A wire network of seven cells at flux 1/6 per square

1 1 2 ·
3 1 4 5
6 1 7 5

Equal digits mark the unit squares of one cell, and thin wires follow the cells' outlines. With f = 1/6 flux quanta per square, bound the lowest eigenvalue λ of (−i d/ds − a)², where a is the vector potential along a wire and junctions are Kirchhoff. In a superconductor, λ sets the Little–Parks shift of Tc.

Bounds are rounded outwards (lower ones down, upper ones up). Percentages come from the printed bounds.

From the picture's lower left corner, the junctions are at A(2, 3), B(0, 2), C(2, 2), D(3, 2), E(0, 1), F(1, 1), G(2, 1), H(3, 1), I(1, 0), J(2, 0), K(3, 0). A ring of length P whose flux is δ from an integer costs at least (2πδ/P)². Share out each wire's kinetic energy among rings:

cells enclosed | wires | P | flux | level | share | share×level ≥
1 | AB AC BF CG FI GJ IJ | 10 | 2/3 | π²/225 | 1/2 | 0.0219
2 | AC AD CD | 4 | 1/6 | π²/144 | 1/2 | 0.0342
3 | BE BF EF | 4 | 1/6 | π²/144 | 1/2 | 0.0342
6 | EF EI FI | 4 | 1/6 | π²/144 | 1/2 | 0.0342
4, 5 | CD CG DK GH HK | 8 | 1/2 | π²/64 | 1/2 | 0.0771
5, 7 | DH DK GH GJ JK | 8 | 1/2 | π²/64 | 1/2 | 0.0771
1, 2, 3, 4, 6, 7 | AB AD BE DH EI HK IJ JK | 12 | 3/2 | π²/144 | 1/2 | 0.0342

No wire's shares may exceed 1 in all, and each wire collects share×level from every ring through it. The phase θ is for later.

wire | cells beside it | ℓ | θ = 2πf∫x dy | share used | cost per probability
AB | 1 | 3 | 0 | 1 | 0.0219 + 0.0342 = 0.0561
AC | 1, 2 | 1 | −2π/3 | 1 | 0.0219 + 0.0342 = 0.0561
AD | 2 | 2 | −π | 1 | 0.0342 + 0.0342 = 0.0684
BE | 3 | 1 | 0 | 1 | 0.0342 + 0.0342 = 0.0684
BF | 1, 3 | 2 | −π/3 | 1 | 0.0219 + 0.0342 = 0.0561
CD | 2, 4 | 1 | 0 | 1 | 0.0342 + 0.0771 = 0.1113
CG | 1, 4 | 1 | −2π/3 | 1 | 0.0219 + 0.0771 = 0.0990
DH | 4, 5 | 1 | −π | 1 | 0.0771 + 0.0342 = 0.1113
DK | 5 | 4 | −8π/3 | 1 | 0.0771 + 0.0771 = 0.1542
EF | 3, 6 | 1 | 0 | 1 | 0.0342 + 0.0342 = 0.0684
EI | 6 | 2 | 0 | 1 | 0.0342 + 0.0342 = 0.0684
FI | 1, 6 | 1 | −π/3 | 1 | 0.0219 + 0.0342 = 0.0561
GH | 4, 7 | 1 | 0 | 1 | 0.0771 + 0.0771 = 0.1542
GJ | 1, 7 | 1 | −2π/3 | 1 | 0.0219 + 0.0771 = 0.0990
HK | 5, 7 | 1 | −π | 1 | 0.0771 + 0.0342 = 0.1113
IJ | 1 | 1 | 0 | 1 | 0.0219 + 0.0342 = 0.0561
JK | 7 | 1 | 0 | 1 | 0.0771 + 0.0342 = 0.1113

The cheapest wire bounds the whole, so λ ≥ 0.0561, set by AB, AC, BF, FI and IJ. From above, London's trial state has constant modulus. If its phase winds (1, 0, 0, 0, 0, 0, 0) times around the cells, its loop currents 2πj obey Kirchhoff's equations, with lengths as resistances and winding − flux as the source:

10j₁ − j₂ − 2j₃ − j₄ − j₆ − j₇ = 1 − 2/3
−j₁ + 4j₂ − j₄ = −1/6
−2j₁ + 4j₃ − j₆ = −1/6
−j₁ − j₂ + 4j₄ − j₅ − j₇ = −1/6
−j₄ + 6j₅ − j₇ = −1/3
−j₁ − j₃ + 4j₆ = −1/6
−j₁ − j₄ − j₅ + 4j₇ = −1/6

Thus j ≈ (−0.01297, −0.07214, −0.06334, −0.10894, −0.08946, −0.06074, −0.09451), and Σj×(right side) ≈ 0.09211. Times 4π², over the total length 25, this gives λ ≤ 0.1455. The windings (1, 0, 0, 0, 1, 0, 0) give the next-lowest value, 0.1656.

Solving on each wire gives an exact count. The levels below k² number Σ⌊kℓ/π⌋ plus the negative pivots of the Hermitian matrix with diagonal Σ cot kℓ and off-diagonals −Σexp(iθ)/sin kℓ.

Here every kℓ is below π, so only the pivots count.

k | pivots, A to K | count
0.3357 | 4.76, 4.46, 6.53, 4.54, 4.83, 3.48, 6.42, 4.53, 2.66, 2.01, 0.0047 | 0
0.3358 | 4.75, 4.46, 6.53, 4.54, 4.82, 3.48, 6.42, 4.53, 2.66, 2.01, −0.0094 | 1

The count gives 0.112694 ≤ λ ≤ 0.112762. The rings reach 50% of that upper bound, and London's exceeds it by 29%.

The three methods at this and other fields:

flux f | rings' bound, best shares | λ | London's bound | windings
1/16 | 0.0333 | 0.0546 to 0.0547 | 0.0574 | (0, 0, 0, 0, 0, 0, 0)
1/8 | 0.0420 | 0.0804 to 0.0805 | 0.0880 | (1, 0, 0, 0, 0, 0, 0)
1/6 | 0.0576 | 0.112694 to 0.112762 | 0.146 | (1, 0, 0, 0, 0, 0, 0)
3/16 | 0.0619 | 0.130 to 0.131 | 0.170 | (1, 0, 0, 0, 1, 0, 0)
1/4 | 0.0832 | 0.204 to 0.205 | 0.260 | (1, 0, 0, 0, 1, 0, 0)
3/8 | 0.0793 | 0.249 to 0.250 | 0.382 | (2, 0, 0, 1, 1, 0, 0)
1/2 | 0.0889 | 0.237 to 0.238 | 0.385 | (2, 0, 1, 1, 1, 0, 0)